Lower bounds from smaller clusters, for charges (+3, +2, −2, −3) of masses (3, 2, 2, 1)

Four point charges move in continuous three-dimensional space, with H = Σ pᵢ²/2mᵢ + Σᵢ<ⱼ qᵢqⱼ/rᵢⱼ and ħ = 1. Particles 1 to 4 have charges +3, +2, −2, −3 and masses 3, 2, 2, 1. E is the bottom of the spectrum, at zero total momentum. Labels such as 13 name groups of particles. Bound E by splitting H.

Bounds are rounded outwards (lower ones down, upper ones up). Gaps, and percentages of them, come from the printed numbers.

If H is split into pieces, E is at least the sum of their ground energies. An attraction −g/r with kinetic energy νk²/2, where the momentum k is conjugate to the separation, has the ground energy −g²/(2ν). An isolated pair has ν = 1/mᵢ + 1/mⱼ:
attracting pairs | g | ν | energy alone
13 | 6 | 5/6 | −21.6
14 | 9 | 4/3 | −30.38
23 | 4 | 1 | −8
24 | 6 | 1.5 | −12

Drop the repulsions (12, 34) and divide each particle's kinetic energy equally among its attractions. Rounded down, the pairs get ν₁₃ = 5/12; ν₁₄ = 2/3; ν₂₃ = 0.5; ν₂₄ = 0.75, so E ≥ −½[36/(5/12) + 81/(2/3) + 16/0.5 + 36/0.75] = −143.95. Better, particle 1 gives 0.58 to 13 and 0.42 to 14; 2 gives 0.48 to 23 and 0.52 to 24; 3 gives 0.73 to 13 and 0.27 to 23; 4 gives 0.7 to 14 and 0.3 to 24. Then ν₁₃ = 0.5583; ν₁₄ = 0.84; ν₂₃ = 0.375; ν₂₄ = 0.56, and E ≥ −½[36/0.5583 + 81/0.84 + 16/0.375 + 36/0.56] ≥ −133.94.

At zero total momentum p₁ can be eliminated, and any combination Σcₙpₙ with cⱼ − cᵢ = 1 (and c₁ = 0) is conjugate to the separation of i and j. A semidefinite program picks
k₁₃ = 0.449p₂ + p₃ + 0.245p₄, ν₁₃ = 0.693
k₁₄ = 0.383p₂ + 0.212p₃ + p₄, ν₁₄ = 1.119
k₂₃ = −0.636p₂ + 0.364p₃ − 0.131p₄, ν₂₃ = 0.569
k₂₄ = −0.576p₂ − 0.121p₃ + 0.424p₄, ν₂₄ = 0.899
To three decimals, Σνk² is 0.832p₂² + 0.832p₃² + 1.332p₄² + 0.666p₂·p₃ + 0.665p₂·p₄ + 0.668p₃·p₄, and twice the kinetic energy is 0.833p₂² + 0.833p₃² + 1.333p₄² + 0.667p₂·p₃ + 0.667p₂·p₄ + 0.667p₃·p₄. Unrounded, the latter minus the former is positive semidefinite. So E ≥ −½[36/0.693 + 81/1.119 + 16/0.569 + 36/0.899] ≥ −96.25.

A triple can also keep part of a repulsion. Each takes a positive part of the kinetic form, which fixes its three ν (rounded here, with their shares of the isolated values; the rest of each is spent in triples that lack that pair). Its energy is at least inf (hφ)/φ for its Hamiltonian h and any φ > 0 (Barta). Here log φ is a polynomial of 255 terms in compactified distances, and Bernstein expansions verify the infimum. With optimized shares:
134: potential −4.56/r₁₃ − 5.13/r₁₄ + 5.04/r₃₄, with ν₁₃ = 0.5745 (69%), ν₁₄ = 0.6802 (51%), ν₃₄ = 0.3927 (26%). Its pair 14 alone would have −19.34, and the triple is above −19.531.
234: potential −1.32/r₂₃ − 1.08/r₂₄ + 0.96/r₃₄, with ν₂₃ = 0.3112 (31%), ν₂₄ = 0.2694 (18%), ν₃₄ = 0.0191 (1.3%). Its pair 23 alone would have −2.799, and the triple is above −3.323.
123: potential −1.44/r₁₃ − 2.68/r₂₃ + 1.86/r₁₂, with ν₁₃ = 0.2369 (28%), ν₂₃ = 0.5592 (56%), ν₁₂ = 0.0965 (12%). Its pair 23 alone would have −6.422, and the triple is above −6.479.
124: potential −3.87/r₁₄ − 4.92/r₂₄ + 4.14/r₁₂, with ν₁₄ = 0.6431 (48%), ν₂₄ = 1.0244 (68%), ν₁₂ = 0.1164 (14%). Its pair 24 alone would have −11.81, and the triple is above −13.961.
So E ≥ −19.531 − 3.323 − 6.479 − 13.961 ≥ −43.30.

From above, 200 correlated Gaussians give E ≤ −39.31, in ball arithmetic. Relative to that energy:
pieces | E ≥ | gap | seconds
pairs, equal shares | −143.95 | 266% | –
pairs, tuned shares | −133.94 | 241% | –
pairs, mixed momenta | −96.25 | 145% | 0.04
triples | −43.30 | 10% | 91
Thus −43.30 ≤ E ≤ −39.31, from the row for triples. Triples close 93% of the gap that pairs leave.

The rest is uncertified. The triples' own trial energies add up to −42.99, so up to about 7.8% of their gap comes from bounding them, and the rest from the splitting. With the repulsions dropped, the best triples would give about −93.4. In the Gaussian state the repulsion is 14.7 (12) and 16.1 (34), or 54% of the pairs' gap of 56.94. Each triple's mean in that state exceeds its bound. The last column is the loss, relative to |E|, of the best splitting without that triple and its copies.
triple | mean | excess, over all copies | loss without it
134 | −18.241 | 1.290 | 36%
234 | −2.594 | 0.729 | 2.3%
123 | −5.743 | 0.736 | 5.3%
124 | −12.735 | 1.226 | 31%

The relaxations' optimal ⟨1/r⟩, beside the Gaussian state's:
pairs | coupling | pairs' optimum | triples' optimum | Gaussians
12 | +6 | dropped | 2.4 | 2.45
13 | −6 | 8.66 | 4.9 | 4.43
14 | −9 | 8.04 | 5.4 | 5.73
23 | −4 | 7.03 | 3.8 | 3.44
24 | −6 | 6.67 | 3.4 | 2.92
34 | +6 | dropped | 2.3 | 2.68